Checking a proposed bound for an Ising model with transverse fields on some sites on a graph of six sites and seven bonds

Each site has a spin ½ with Pauli matrices X, Y, Z, and a string is a product of these. A bound on the lowest eigenvalue E₀ is claimed by adding the numbered lines. Is the proof sound, and is the claim true?
  (a) H = 2Z₁Z₂ + 2Z₁Z₃ + 2Z₂Z₃ + 2Z₂Z₄ + 2Z₃Z₄ + 4Z₄Z₅ + 4Z₄Z₆ − X₂ − X₄ − 4X₆
    (1) 2Z₁Z₂ + 2Z₁Z₃ + 2Z₂Z₃ ≥ −2, as the strings commute, and their product keeps the three terms from all being negative
    (2) −X₂ + 2Z₂Z₄ ≥ −√5, as these anticommute
    (3) −X₄ + 4Z₄Z₅ ≥ −√17, as these anticommute
    (4) 2Z₃Z₄ ≥ −2
    (5) −4X₆ + 4Z₄Z₆ ≥ −4√2, as these anticommute
    Claim: E₀ ≥ −4 − 4√2 − √5 − √17
  (b) H = −Z₁Z₂ − Z₁Z₃ − 2Z₂Z₃ − Z₂Z₄ − Z₃Z₄ − Z₄Z₅ − Z₄Z₆ − X₃ − 2X₄
    (1) −2Z₂Z₃ − Z₂Z₄ − Z₃Z₄ ≥ −2, as one term is frustrated
    (2) −Z₁Z₂ ≥ −1
    (3) −X₃ − Z₁Z₃ ≥ −√2, as these anticommute
    (4) −2X₄ − Z₄Z₅ ≥ −√5, as these anticommute
    (5) −Z₄Z₆ ≥ −1
    Claim: E₀ ≥ −4 − √2 − √5
  (c) H = −3Z₁Z₂ − 3Z₁Z₃ − 2Z₂Z₃ − 2Z₂Z₄ − 2Z₃Z₄ − 3Z₄Z₅ − 3Z₄Z₆ − X₁ − 3X₂ − 2X₃
    (1) −X₁ − 3Z₁Z₃ ≥ −√10, as these anticommute
    (2) −3X₂ − 3Z₁Z₂ − 2Z₂Z₄ ≥ −√22, as these anticommute
    (3) −2X₃ − 2Z₂Z₃ ≥ −2√2, as these anticommute
    (4) −2Z₃Z₄ ≥ −2
    (5) −3Z₄Z₅ ≥ −3
    (6) −3Z₄Z₆ ≥ −3
    Claim: E₀ ≥ −8 − 2√2 − √10 − √22

Proved bounds are rounded outwards (lower ones down, upper ones up). Percentages come from the rounded numbers as printed.

(a) Line by line:
(1) (Z₁Z₂)(Z₁Z₃) = Z₂Z₃, so when the first two terms are negative the third is positive. The cheapest term to give up leaves −2.
(2) (−X₂ + 2Z₂Z₄)² = 5, so the minimum is −√5.
(3) (−X₄ + 4Z₄Z₅)² = 17, so the minimum is −√17.
(4) (2Z₃Z₄)² = 4, so the minimum is −2.
(5) (−4X₆ + 4Z₄Z₆)² = 32, so the minimum is −4√2.
The left sides add up to H. So the proof is sound, and E₀ ≥ −4 − 4√2 − √5 − √17 ≥ −16.0161.

For an upper bound, take these blocks side by side (unnormalized, with Z = 1 on ↑):
  |↑↑↓⟩ + 4|↑↓↓⟩ on sites 1, 2 and 3, with ⟨X₂⟩ = 8/17, ⟨Z₂⟩ = ⟨Z₁Z₂⟩ = −15/17, ⟨Z₃⟩ = ⟨Z₁Z₃⟩ = −1, ⟨Z₂Z₃⟩ = 15/17
  2|↑↓↑⟩ + 5|↑↓↓⟩ on sites 4, 5 and 6, with ⟨X₄⟩ = 0, ⟨Z₄⟩ = 1, ⟨X₆⟩ = 20/29, ⟨Z₄Z₅⟩ = −1, ⟨Z₄Z₆⟩ = −21/29
A term's mean is the product of its parts' means in the blocks. This gives ⟨H⟩ = 2·(−15/17) + 2·(−1) + 2·(15/17) + 2·(−15/17) + 2·(−1) + 4·(−1) + 4·(−21/29) − 8/17 − 4·(20/29) = −7834/493 ≤ −15.8904.

Hence −16.0161 ≤ E₀ ≤ −15.8904, a gap of 0.79% of the trial energy's depth below the spectrum's mean (at 0). Numerically (uncertified) E₀ ≈ −15.9441, so the lower bound has 57% of the slack.

(b) Line by line:
(1) (−Z₂Z₃)(−Z₂Z₄) = Z₃Z₄, so when the first two terms are negative the third is negative too. The least value is −4, not −2.
(2) (−Z₁Z₂)² = 1, so the minimum is −1.
(3) (−X₃ − Z₁Z₃)² = 2, so the minimum is −√2.
(4) (−2X₄ − Z₄Z₅)² = 5, so the minimum is −√5.
(5) (−Z₄Z₆)² = 1, so the minimum is −1.
The left sides add up to H. With line (1) corrected, the argument proves only E₀ ≥ −4 − 1 − √2 − √5 − 1 = −6 − √2 − √5 ≥ −9.6503, against the claimed −4 − √2 − √5 ≈ −7.6503.

For an upper bound, take these blocks side by side:
  7|↑↑↑⟩ + |↑↑↓⟩ on sites 1, 2 and 3, with ⟨Z₂⟩ = ⟨Z₁Z₂⟩ = 1, ⟨X₃⟩ = 7/25, ⟨Z₃⟩ = ⟨Z₁Z₃⟩ = ⟨Z₂Z₃⟩ = 24/25
  4|↑↑↑⟩ + |↓↑↑⟩ on sites 4, 5 and 6, with ⟨X₄⟩ = 8/17, ⟨Z₄⟩ = ⟨Z₄Z₅⟩ = ⟨Z₄Z₆⟩ = 15/17
This gives ⟨H⟩ = −1 − 24/25 − 2·(24/25) − 15/17 − (24/25)·(15/17) − 15/17 − 15/17 − 7/25 − 2·(8/17) = −3653/425 ≤ −8.5952. That is below the claimed bound, so the claim is false.

Hence −9.6503 ≤ E₀ ≤ −8.5952, a gap of 12% of the trial energy's depth below the spectrum's mean (at 0). Numerically E₀ ≈ −8.5994, so the lower bound has over 99% of the slack.

(c) Line by line:
(1) (−X₁ − 3Z₁Z₃)² = 10, so the minimum is −√10.
(2) Z₁Z₂ and Z₂Z₄ commute, and leave the cross term 2(−3Z₁Z₂)(−2Z₂Z₄) = 12Z₁Z₄. The square is 22 + 12Z₁Z₄, so the minimum is −√34, not −√22.
(3) (−2X₃ − 2Z₂Z₃)² = 8, so the minimum is −2√2.
(4) (−2Z₃Z₄)² = 4, so the minimum is −2.
(5) (−3Z₄Z₅)² = 9, so the minimum is −3.
(6) (−3Z₄Z₆)² = 9, so the minimum is −3.
The left sides add up to H. With line (2) corrected, the argument proves only E₀ ≥ −√10 − √34 − 2√2 − 2 − 3 − 3 = −8 − 2√2 − √10 − √34 ≥ −19.8217, against the claimed −8 − 2√2 − √10 − √22 ≈ −18.6811.

For an upper bound, take these blocks side by side:
  7|↑↑⟩ + |↑↓⟩ + |↓↑⟩ on sites 1 and 3, with ⟨X₁⟩ = ⟨X₃⟩ = 14/51, ⟨Z₁⟩ = ⟨Z₃⟩ = 49/51, ⟨Z₁Z₃⟩ = 47/51
  5|↑↑⟩ + |↓↑⟩ on sites 2 and 4, with ⟨X₂⟩ = 5/13, ⟨Z₂⟩ = ⟨Z₂Z₄⟩ = 12/13, ⟨Z₄⟩ = 1
  |↑⟩ on site 5, with ⟨Z₅⟩ = 1
  |↑⟩ on site 6, with ⟨Z₆⟩ = 1
This gives ⟨H⟩ = −3·(49/51)·(12/13) − 3·(47/51) − 2·(12/13)·(49/51) − 2·(12/13) − 2·(49/51) − 3 − 3 − 14/51 − 3·(5/13) − 2·(14/51) ≤ −18.9441. That is below the claimed bound, so the claim is false.

Hence −19.8217 ≤ E₀ ≤ −18.9441, a gap of 4.6% of the trial energy's depth below the spectrum's mean (at 0). Numerically E₀ ≈ −18.9988, so the lower bound has 94% of the slack.